A Delsarte–Yudin test of the tensor product of simplices with 3 and 7 vertices as a ground state of 1/(r² + 2) on S¹¹

N = 21 classical particles lie on the unit sphere in ℝ¹², and r is the chord between two. The energy E sums 1/(r² + 2) over all 210 pairs, and E₀ is its minimum. The candidate is the tensor products of unit vectors to the vertices of regular simplices of 3 and 7 points.

Bounds are rounded outwards (lower ones down, upper ones up). Unlike other decimals, differences from a bound (also as percentages) use its printed value, and shares of the slack are rounded so that they add up.

Inner products multiply. Changing a factor contributes −1/2 and −1/6 respectively, in 2 and 6 ways.

With t = x·y = 1 − r²/2, a pair has f(t) = 1/(4 − 2t). The zonal polynomials of S¹¹ are P₁ = t, P₂ = (12t² − 1)/11, P₃ = (14t³ − 3t)/11, P₄ = (224t⁴ − 84t² + 3)/143, P₅ = (288t⁵ − 160t³ + 15t)/143, … Decimals are calculated from unrounded values, and then rounded.
t | partners n | f | P₂ | P₃ | P₄ | P₅
−1/2 | 2 | 1/5 | 2/11 | −1/44 | −4/143 | 7/286
−1/6 | 6 | 3/13 | −2/33 | 47/1188 | 68/11583 | −97/7722
1/12 | 12 | 6/23 | −1/12 | −19/864 | 11/648 | 7/864
So E/N = ½ Σ n f = 3674/1495. The candidate's structure factors S_k = 1 + Σ n P_k are S₁ = 0, S₂ = 0, S₃ = 245/264, S₄ = 1015/858, S₅ = 1225/1144, so it's a 2-design. Any configuration's S_k are sums of squares, and for h = Σ c_k P_k,
2E/N = 21c₀ − h(1) + Σ n (f − h) + Σ_(k≥1) c_k S_k.
A bound needs h ≤ f and c₁, c₂, … ≥ 0.

Interpolating f at its own −1/2, −1/2, −1/6, −1/6, 1/12, 1/12 gives Newton coefficients 1/5, 2/25, 12/325, 72/4225, 864/97175, 10368/2235025, and h = 0.255472 + 0.1320006 P₁ + (27874/447005) P₂ + 0.02655157 P₃ + (11286/1203475) P₄ + (396/171925) P₅. It proves E₀/N ≥ 2.43842, and misses the candidate by (c₃S₃ + c₄S₄ + c₅S₅)/2 ≈ 0.0191.

In an ideal 2-design, the 20 partners would have Σt = −1, Σt² = 3/4. Radau quadrature puts them at −1 and the root of 76t + 1, with weights 0.75, 19.25. The divided differences of f at −1, −1/76, −1/76 are
order 0: 1/6, 38/153, 38/153
order 1: 38/459, 2888/23409
order 2: 2888/70227
Newton's products expand as
t + 1 = 1 + P₁
(t + 1)(t + 1/76) = 11/114 + (77/76) P₁ + (11/12) P₂
So h = 106783/421362 + (8740/70227) P₁ + (7942/210681) P₂. The slack f − h = (2888/70227)(t + 1)(t + 1/76)²/(2 − t) is nonnegative on [−1, 1). Hence E₀/N ≥ (21c₀ − h(1))/2 = (21 × 106783/421362 − 58369/140454)/2, and
2.45315 ≤ E₀/N ≤ 2.45753.

These bounds differ by 0.00438, which is 4.5% of the 0.0976 saved over random positions. Of the slack, 44.7% comes from t = −1/2, 25.6% from t = −1/6 and 29.7% from t = 1/12. The candidate is not a ground state: numerical descent reaches a verified E/N ≤ 2.45477, which is below the candidate's E/N by 0.00276, or 63% of the gap. So 2.45315 ≤ E₀/N ≤ 2.45477.

Lower degrees give 2.439 (degree 1, contacts at −0.05).